Two equal rooms joined by two doors

The hard box 0 < x < 10, 0 < y < 3 has a thin hard wall at x = 5, open for 0 < y < 1 and 2 < y < 3. Bound the lowest levels of the continuum −∇².

Bounds, including those on the lowest level's shift, are rounded outwards (lower ones down, upper ones up). Gaps and the shift come from the printed numbers.

Without the wall, the first levels are 109π²/900 = 1.195 and 34π²/225 = 1.491407. With the doors shut, the first is 34π²/225 = 1.491407. At energy E, the mode sin qy with q = mπ/3 has κ = √(q² − E), and with unit value at the wall and zero at both ends, its slope drops there by D = 2κ coth 5κ.

Weinstein's method lowers the levels by relaxing ψ = 0 on the wall to the single condition ∫gψ dy = 0. Take g = 3 on (1, 1.25), 2 on (1.25, 1.75) and 3 on (1.75, 2), so that G = ∫g sin qy dy = [3 cos(q) − cos(5q/4) + cos(7q/4) − 3 cos(2q)]/q. At E = 1.46:

m | κ | D | G | G²/D ≤
1 | 0.60281i | −9.401 | 2.3705 | −0.5977
3 | 2.900 | 5.800 | −1.4597 | 0.3674
5 | 5.095 | 10.19 | 0.204 | 0.0041
7 | 7.230 | 14.46 | 0.673 | 0.0314
9 | 9.347 | 18.69 | −0.787 | 0.0332
11 | 11.456 | 22.91 | 0.305 | 0.0041
13 | 13.56 | 27.12 | 0.258 | 0.0025
15 | 15.66 | 31.32 | −0.472 | 0.0072
17 | 17.76 | 35.52 | 0.277 | 0.0022
19 | 19.86 | 39.72 | 0.054 | 0.0001

The modes that the table skips have G = 0. The later terms add at most 0.0048, for a total of at most −0.1407. A negative total means that the constraint removes the one level below E, so λ₁ ≥ 1.46. From above, let ψ solve −∇²ψ = Eψ in each room. Across the doors it is piecewise linear, with 0 at the ends and 1 at 0.5 and 1 at 2.5. Its transform is F = [4 sin(q/2) − 2 sin(q) − 2 sin(2q) + 4 sin(5q/2)]/q². At E = 1.48:

m | κ | D | F | F²D ≤
1 | 0.6191747i | −27.067 | 0.48868 | −6.463
3 | 2.8965 | 5.793 | 0.8106 | 3.807
5 | 5.0927 | 10.185 | 0.27226 | 0.755
7 | 7.229 | 14.46 | −0.1389 | 0.279
9 | 9.346 | 18.69 | −0.090 | 0.152
11 | 11.455 | 22.91 | −0.004 | 0.001
13 | 13.56 | 27.12 | 0.003 | 0.001
15 | 15.66 | 31.32 | 0.032 | 0.033
17 | 17.76 | 35.52 | 0.0236 | 0.020
19 | 19.86 | 39.72 | −0.019 | 0.015

The modes that the table skips have F = 0. The later terms add at most 0.042, for a total of at most −1.358. This has the sign of ∫|∇ψ|² − Eψ², so λ₁ ≤ 1.48. With several functions of each kind the sums become matrices, whose negative eigenvalues count the levels. The first row below starts afresh, with a constant g on each piece of wall and a single hat function in each door, and later rows subdivide these, most finely near the wall's tips. Levels that the first row already fixes to within 0.05% are left out.

functions g, ψ | λ₁ | λ₃ | λ₅ | λ₁'s gap/shift | time
1, 2 | 1.465 to 1.478 | 2.566 to 2.616 | 4.38 to 4.50 | 59% | 70 ms
4, 4 | 1.4670 to 1.4725 | 2.573 to 2.597 | 4.399 to 4.454 | 25% | 80 ms
8, 10 | 1.4685 to 1.4699 | 2.580 to 2.586 | 4.415 to 4.429 | 6.3% | 0.1 s
18, 24 | 1.46910 to 1.46921 | 2.582 to 2.584 | 4.421 to 4.423 | 0.50% | 0.2 s

The shift of λ₁ from the shut room is 0.02219 to 0.02231, and the table divides by the first. This shift is also the splitting from the lowest odd state, since that ignores the doors.